At which order in the interaction does each density-matrix bound fail? HBeNa, (4e, 9o)

The model geometry is linear, with these bond lengths in Å: Na–Be 2.69; Be–H 1.37. H is the Coulomb Hamiltonian of 4 electrons in the 9 active orbitals of a ¹A₁ CASSCF/cc-pVDZ solution, with 6 inner orbitals (4 a₁, 1 b₁, 1 b₂) kept full. The orbitals listed are the canonical Hartree–Fock orbitals of this H. This finite model is defined by its integrals in double precision, and its lower bounds say nothing about the continuum.

Orbitals (C2v labels; main atomic weights; outer means beyond the valence shells):
1 (a₁): σ(Be–H); H 1s 64%, Be 2s 30%
2 (a₁): σ(Na–Be); Na 3s 42%, Be 2s 28%
3 (b₁), 4 (b₂): π(Na–Be); Be 2p 72%, Na 3p 14%, non-valence 14%
5 (a₁): σ*(Na–Be); Na 3s 49%, Be 2s 22%
6 (a₁): outer σ
7 (a₁): σ*(Be–H); Be 2p 45%, H 1s 14%, non-valence 28%
8 (b₁), 9 (b₂): outer π

The determinant Φ with occupations |220000000⟩ lies at −177.0208 hartree. E is H's lowest singlet eigenvalue, in millihartree (mEh) from there, and −E will be called the correlation energy. Now let F be Φ's Fock operator and H(λ) = F + λ(H − F), with integrals again in double precision. E(λ) is its lowest singlet eigenvalue minus ⟨Φ|H(λ)|Φ⟩. How do the lower bounds on E(λ)/λ² depend on λ?

Energy bounds are rounded outwards (lower ones down, upper ones up). The gaps and percentages that follow come from the printed numbers, and are rounded up where marked ≤.

⟨H⟩ is linear in the one- and two-electron density matrices (the moments), so its minimum under conditions that every state obeys is a lower bound, here certified in interval arithmetic. The minimizing moments are called the optimum. With annihilators a, occupations n = a†a and their total N, ⟨B†B⟩ ≥ 0 for any linear combination B of monomials aa (D), a†a† (Q) or a†a (G). For aaa (T1) or a†aa (T2), the three-electron terms cancel in ⟨B†B + BB†⟩ ≥ 0. The moments are spin-invariant, and obey the sum rules ⟨X(N − 4)⟩ = ⟨XS_z⟩ = 0 for X = 1 or a†a.

The orbital energies are −425, −224, 144, 144, 166, 623, 721, 771, 771 mEh. As λ → 0, E/λ² tends to the MP2 energy. In it, moving electrons i,j → a,b gives −c(x² + y² − xy)/Δ, with the repulsion integrals x = (i,a|j,b) and y = (i,b|j,a), the rise Δ in orbital energies, and c = 1, 2 or 4 orderings of the indices. The largest terms are:
2,2 → 5,5: (2,5|2,5) = 71, so −71²/780 = −6.5
1,1 → 7,7: (1,7|1,7) = 112, so −112²/2292 = −5.5
1,1 → 6,6: (1,6|1,6) = 95, so −95²/2096 = −4.3
2,2 → 3,3: (2,3|2,3) = 52, so −52²/736 = −3.7
2,2 → 4,4: (2,4|2,4) = 52, so −52²/736 = −3.7
1,1 → 8,8: (1,8|1,8) = 85, so −85²/2392 = −3.0
1,1 → 9,9: (1,9|1,9) = 85, so −85²/2392 = −3.0
From unrounded integrals, all terms add up to −42.12 (uncertified).

Bounds on E/λ², from above by the numerically exact full-CI state Ψ, with each gap as a share of that correlation energy. Pauli caps each spin orbital at one electron, and – was not solved.
λ | weight of Φ | upper | D+Pauli | DQ | DG | DQG | DQG+T1 | DQG+T1+T2
1/32 | 0.99997 | −42.595 | −14002 (32772%) | −88.2 (107%) | −43.942 (3.2%) | −43.300 (1.7%) | −43.208 (1.4%) | –
1/16 | 0.99986 | −43.084 | −7040 (16240%) | −88.7 (106%) | −44.417 (3.1%) | −43.776 (1.6%) | −43.680 (1.4%) | –
1/8 | 0.9994 | −44.0974 | −3560 (7973%) | −89.7 (103%) | −45.404 (3.0%) | −44.768 (1.5%) | −44.665 (1.3%) | −44.0975 (≤ 0.00023%)
1/4 | 0.9974 | −46.2663 | −1822 (3838%) | −91.9 (99%) | −47.545 (2.8%) | −46.923 (1.4%) | −46.814 (1.2%) | −46.2667 (0.00086%)
1/2 | 0.9869 | −51.2759 | −957 (1766%) | −97.2 (90%) | −52.625 (2.6%) | −52.034 (1.5%) | −51.904 (1.2%) | −51.2795 (0.0070%)
1 | 0.912 | −64.9367 | −534 (722%) | −116.4 (79%) | −67.04 (3.2%) | −66.573 (2.5%) | −66.409 (2.3%) | −64.9845 (0.074%)
2 | 0.352 | −107.92 | −360 (234%) | −249.5 (131%) | −126.07 (17%) | −126.02 (17%) | −125.11 (16%) | −114.09 (5.7%)
−1/2 | 0.9942 | −35.6716 | −577 (1518%) | −81.1 (127%) | −37.421 (4.9%) | −37.031 (3.8%) | −36.897 (3.4%) | −35.6733 (0.0048%)
−1 | 0.983 | −30.9151 | −336 (987%) | −76.1 (146%) | −33.10 (7.1%) | −32.836 (6.2%) | −32.688 (5.7%) | −30.9260 (0.035%)
seconds at λ = 1 | – | – | 0.09 | 0.1 | 0.2 | 0.2 | 0.5 | 4.0

If a gap in E goes as λᵖ, then doubling λ multiplies the gap in E/λ² by 2ᵖ⁻².
conditions | λ | p
D+Pauli | 1/32 to 1/16 | 2 + log₂(6996.916/13959.405) = 1.0
DQ | 1/32 to 1/16 | 2 + log₂(45.616/45.605) = 2.0
DG | 1/32 to 1/16 | 2 + log₂(1.333/1.347) = 2.0
DQG | 1/32 to 1/16 | 2 + log₂(0.692/0.705) = 2.0
DQG+T1 | 1/32 to 1/16 | 2 + log₂(0.596/0.613) = 2.0
DQG+T1+T2 | 1/2 to 1 | 2 + log₂(0.0478/0.0036) = 5.7
To judge by these couplings: D+Pauli fails already at first order; DQ, DG, DQG and DQG+T1 get the second-order (MP2) term wrong; DQG+T1+T2 has an error that falls much faster than λ².

An eigenvalue is the least value of a condition's mean square over B with coefficients of norm 1. These are uncertified, like the moments below (– if above −10⁻⁵).
λ | 1/8 | 1/4 | 1/2 | 1 | 2 | −1/2 | −1
G at the DQ optimum | −0.0012 | −0.0050 | −0.023 | −0.13 | −0.85 | −0.014 | −0.046
T1 at the DQG optimum | −0.00002 | −0.00008 | −0.00051 | −0.0025 | −0.032 | −0.00024 | −0.00067
T2 at the DQG optimum | −0.00005 | −0.00024 | −0.0014 | −0.010 | −0.074 | −0.00069 | −0.0024

At λ = 1/4, the DQ optimum violates G, for example on orbital 1 [σ(Be–H)]. For B = a†₁↑a₁↓, B†B = (1−n₁↑)n₁↓ = n₁↓ − n₁↑n₁↓ has the mean 0.0002 in Ψ, but −0.0011 in that optimum.

At λ = 1/4, the DQG optimum violates T2, for example on orbitals 1 [σ(Be–H)], 2 [σ(Na–Be)], 5 [σ*(Na–Be)] and 6 [outer σ]. Take B₁ = a†₆↓a₅↑a₁↑ and B₂ = a†₆↓a₆↑a₂↑ (braces are anticommutators).
rounded mean of | Ψ | DQG
{B₁†, B₁} = n₁↑n₅↑(1−n₆↓) + (1−n₁↑)(1−n₅↑)n₆↓ = n₆↓ + n₁↑n₅↑ − n₁↑n₆↓ − n₅↑n₆↓ | 0.000834 | 0.000829
{B₂†, B₂} = n₂↑n₆↑(1−n₆↓) + (1−n₂↑)(1−n₆↑)n₆↓ | 0.000030 | −0.000002
{B₁†, B₂} = [(1−n₆↓) + n₆↓]a†₁↑a†₅↑a₆↑a₂↑ = a†₁↑a†₅↑a₆↑a₂↑ | −0.000136 | −0.000133
The last column's −0.000002 for B₂ is already impossible, and the cross term makes it worse. For B = B₁ + 4B₂, ⟨B†B + BB†⟩ = 0.000829 − 16×0.000002 − 8×0.000133 = −0.000267, against 0.000226 in Ψ.

At λ = 2, the DQ optimum violates G, for example on orbitals 1 [σ(Be–H)], 2 [σ(Na–Be)], 5 [σ*(Na–Be)] and 6 [outer σ]. Take B₁ = a†₅↑a₁↓ and B₂ = a†₂↑a₆↓.
rounded mean of | Ψ | DQ
B₁†B₁ = n₁↓(1−n₅↑) = n₁↓ − n₁↓n₅↑ | 0.781 | 0.146
B₂†B₂ = (1−n₂↑)n₆↓ = n₆↓ − n₂↑n₆↓ | 0.027 | 0.016
B₁†B₂ = a†₁↓a₅↑a†₂↑a₆↓ = a†₁↓a†₂↑a₆↓a₅↑ | 0.002 | 0.319
In the last column the cross term's size exceeds the Cauchy–Schwarz limit √(0.146×0.016) = 0.048. For B = B₁ − B₂, ⟨B†B⟩ = 0.146 + 0.016 − 2×0.319 = −0.476, against 0.804 in Ψ.

At λ = 2, the DQG optimum violates T1, for example on orbitals 1 [σ(Be–H)], 2 [σ(Na–Be)] and 3, 4 [π(Na–Be)]. Take B₁ = a₄↓a₄↑a₁↑, B₂ = a₃↓a₃↑a₁↑, B₃ = a₃↓a₃↑a₂↑ and B₄ = a₄↓a₄↑a₂↑, with {B₁†, B₃} = {B₂†, B₄} = 0.
rounded mean of | Ψ | DQG
{B₁†, B₁} = n₁↑n₄↑n₄↓ + (1−n₁↑)(1−n₄↑)(1−n₄↓) = 1 − n₁↑ − n₄↑ − n₄↓ + n₁↑n₄↑ + n₁↑n₄↓ + n₄↑n₄↓ | 0.319 | 0.314
{B₂†, B₂} = n₁↑n₃↑n₃↓ + (1−n₁↑)(1−n₃↑)(1−n₃↓) | 0.319 | 0.314
{B₃†, B₃} = n₂↑n₃↑n₃↓ + (1−n₂↑)(1−n₃↑)(1−n₃↓) | 0.318 | 0.232
{B₄†, B₄} = n₂↑n₄↑n₄↓ + (1−n₂↑)(1−n₄↑)(1−n₄↓) | 0.318 | 0.232
{B₁†, B₂} = [n₁↑ + (1−n₁↑)]a†₄↑a†₄↓a₃↓a₃↑ = a†₄↑a†₄↓a₃↓a₃↑ | 0.251 | 0.211
{B₁†, B₄} = [n₄↑n₄↓ − (1−n₄↑)(1−n₄↓)]a†₁↑a₂↑ = −(1 − n₄↑ − n₄↓)a†₁↑a₂↑ | 0.012 | 0.056
{B₂†, B₃} = [n₃↑n₃↓ − (1−n₃↑)(1−n₃↓)]a†₁↑a₂↑ = −(1 − n₃↑ − n₃↓)a†₁↑a₂↑ | 0.012 | 0.056
{B₃†, B₄} = [n₂↑ + (1−n₂↑)]a†₃↑a†₃↓a₄↓a₄↑ = a†₃↑a†₃↓a₄↓a₄↑ | 0.251 | 0.211
For B = B₁ − B₂ + 2B₃ − 2B₄, the last column gives ⟨B†B + BB†⟩ = 0.314 + 0.314 + 4×0.232 + 4×0.232 − 2×0.211 − 4×0.056 − 4×0.056 − 8×0.211 = −0.074, against 0.576 in Ψ.

The DQ gap is 24 times the DG gap with repulsion (λ = 1), and 21 times it with attraction (λ = −1).